Ground-state bootstrap of two planar rotors with gear-like coupling

The angles φⱼ have period 2π, and nⱼ = −i ∂/∂φⱼ has no cut-off. H = n₁² + n₂² + V, with
  V = cos φ₂ − 2 cos 2φ₁ − 2 cos 2φ₂ − 0.5 cos(2φ₁ + φ₂).
Bound the ground energy E₀ on both sides.

Bounds are rounded outwards (lower ones down, upper ones up). Gaps and growth factors come from the printed numbers, and keep two significant digits.

The ground state is invariant under φ₁ → φ₁ + π and (φ₁, φ₂) → (−φ₁, −φ₂). For an angle θ, write i[H, θ] = 2κm with [θ, m] = i, and V′ = i[m, V]. The stationarity of m sin tθ is the recursion 2κt⟨m cos tθ m⟩ = ⟨V′ sin tθ⟩ − ½κt³⟨cos tθ⟩. For instance, at t = 1:
  θ = 2φ₁ + φ₂: κ = 5, m = 0.4n₁ + 0.2n₂, V′ = −0.2 sin φ₂ + 1.6 sin 2φ₁ + 0.8 sin 2φ₂ + 0.5 sin(2φ₁ + φ₂)
    ⟨m cos θ m⟩ = 0.025 + 0.08⟨cos φ₂⟩ − 0.01⟨cos 2φ₁⟩ − 0.25⟨cos(2φ₁ + φ₂)⟩ + 0.04⟨cos(2φ₁ − φ₂)⟩ + 0.01⟨cos(2φ₁ + 2φ₂)⟩ − 0.08⟨cos(4φ₁ + φ₂)⟩ − 0.04⟨cos(2φ₁ + 3φ₂)⟩ − 0.025⟨cos(4φ₁ + 2φ₂)⟩
  θ = 2φ₁: κ = 4, m = 0.5n₁, V′ = 2 sin 2φ₁ + 0.5 sin(2φ₁ + φ₂)
    ⟨m cos θ m⟩ = (4 + ⟨cos φ₂⟩ − 8⟨cos 2φ₁⟩ − 4⟨cos 4φ₁⟩ − ⟨cos(4φ₁ + φ₂)⟩)/32
  θ = 2φ₂: κ = 4, m = 0.5n₂, V′ = −0.5 sin φ₂ + 2 sin 2φ₂ + 0.25 sin(2φ₁ + φ₂)
    ⟨m cos θ m⟩ = (8 − 2⟨cos φ₂⟩ − 16⟨cos 2φ₂⟩ + ⟨cos(2φ₁ − φ₂)⟩ + 2⟨cos 3φ₂⟩ − 8⟨cos 4φ₂⟩ − ⟨cos(2φ₁ + 3φ₂)⟩)/64

For a real periodic F, H is the local energy ε = (H exp F)/exp F plus a positive form in the operators ∂ⱼ − ∂ⱼF. Take
  F = −0.81 cos φ₂ + 0.35 cos 2φ₁ + 0.23 cos 2φ₂ + 0.06 cos(2φ₁ + φ₂)
  ∂₁F = −0.7 sin 2φ₁ − 0.12 sin(2φ₁ + φ₂)
  ∂₂F = 0.81 sin φ₂ − 0.46 sin 2φ₂ − 0.06 sin(2φ₁ + φ₂)
  ε = −0.68785 + 0.4786 cos φ₂ − 0.5514 cos 2φ₁ − 0.75195 cos 2φ₂ − 0.2 cos(2φ₁ + φ₂) − 0.0276 cos(2φ₁ − φ₂) − 0.3726 cos 3φ₂ + 0.245 cos 4φ₁ − 0.0486 cos(2φ₁ + 2φ₂) + 0.1058 cos 4φ₂ + 0.084 cos(4φ₁ + φ₂) + 0.0276 cos(2φ₁ + 3φ₂) + 0.009 cos(4φ₁ + 2φ₂)
A sum of squares proves ε ≥ −1.83, so E₀ ≥ −1.83. With more harmonics,
  F = −1.08 cos φ₂ + 0.42 cos 2φ₁ + 0.25 cos 2φ₂ + 0.07 cos(2φ₁ + φ₂) + 0.04 cos 3φ₂ − 0.01 cos 4φ₁
  ε = −1.08125 + 0.2824 cos φ₂ − 0.2108 cos 2φ₁ − 0.2872 cos 2φ₂ − 0.15 cos(2φ₁ + φ₂) − 0.0294 cos(2φ₁ − φ₂) − 0.18 cos 3φ₂ + 0.1928 cos 4φ₁ − 0.0756 cos(2φ₁ + 2φ₂) − 0.0084 cos(2φ₁ − 2φ₂) − 0.0046 cos 4φ₂ + 0.1176 cos(4φ₁ + φ₂) + 0.035 cos(2φ₁ + 3φ₂) + 0.06 cos 5φ₂ − 0.0336 cos 6φ₁ + 0.01225 cos(4φ₁ + 2φ₂) + 0.0084 cos(2φ₁ + 4φ₂) + 0.0072 cos 6φ₂ − 0.0056 cos(6φ₁ + φ₂) + 0.0008 cos 8φ₁
Now ε ≥ −1.63, so E₀ ≥ −1.63.

At level L, an operator O combines products of up to L of V's exponentials, and of up to L − 1 with one nⱼ. Every state has ⟨O†O⟩ ≥ 0, and the ground state is stationary and has ⟨O†[H, O]⟩ ≥ 0 too. The least and greatest ⟨H⟩ that they allow bound E₀, by exactly checked semidefinite duals. The gap is from the lower bound to the best trial energy, relative to the energy gained from V, −E₀ ≈ 1.45.

L | operators | lower, from ⟨O†O⟩ alone | lower | upper | gap | seconds
1 | 11 | −1.82 | −1.61 | none | 0.11 | 0.07
2 | 45 | −1.4552 | −1.44640 | 0.29 | 7.3×10⁻⁵ | 0.8
3 | 109 | −1.44651 | −1.44629409 | 0.02 | 1.4×10⁻⁸ | 16

Trial states give E₀ ≤ −1.4414 (a product state) and E₀ ≤ −1.44629407 (all |nⱼ| ≤ 15). With constraints left out at level 2:

restriction | lower | distance from the best trial energy grows by
no exponential multiplies an nⱼ | −1.4542 | ×75
only multiples of one term's angle | −1.4475 | ×11
no new operator uses 2φ₁ | −1.4534 | ×67
no new operator uses 2φ₂ | −1.473 | ×250
no new operator uses φ₂ | −1.4490 | ×26

The constraints bound other means too. The last two columns are uncertified.

mean of | certified at level 2, with ⟨H⟩ ≤ the trial energy | an optimum of ⟨O†O⟩ ≥ 0 at level 1 | product state
cos(2φ₁ + φ₂) | [−0.2730, −0.2678] | −0.28 | −0.29
cos 2φ₁ | [0.3496, 0.3542] | 0.48 | 0.35
cos 2φ₂ | [0.5164, 0.5190] | 0.58 | 0.52
cos φ₂ | [−0.8280, −0.8210] | −0.66 | −0.83
n₁² | [0.2621, 0.2693] | 0.31 | 0.26
n₁n₂ | [−0.01877, −0.01810] | −0.016 | 0 within 10⁻⁴
n₂² | [0.7116, 0.7217] | 0.53 | 0.72

The mean of −0.5 cos(2φ₁ + φ₂) is provably positive, so that term is frustrated. Second-order perturbation theory gives −1.5250, which is provably too low. The harmonic approximation min V + ½Σω, with min V ≈ −4.5 and ω ≈ 3.36, 4.21, gives −0.715, which is provably too high.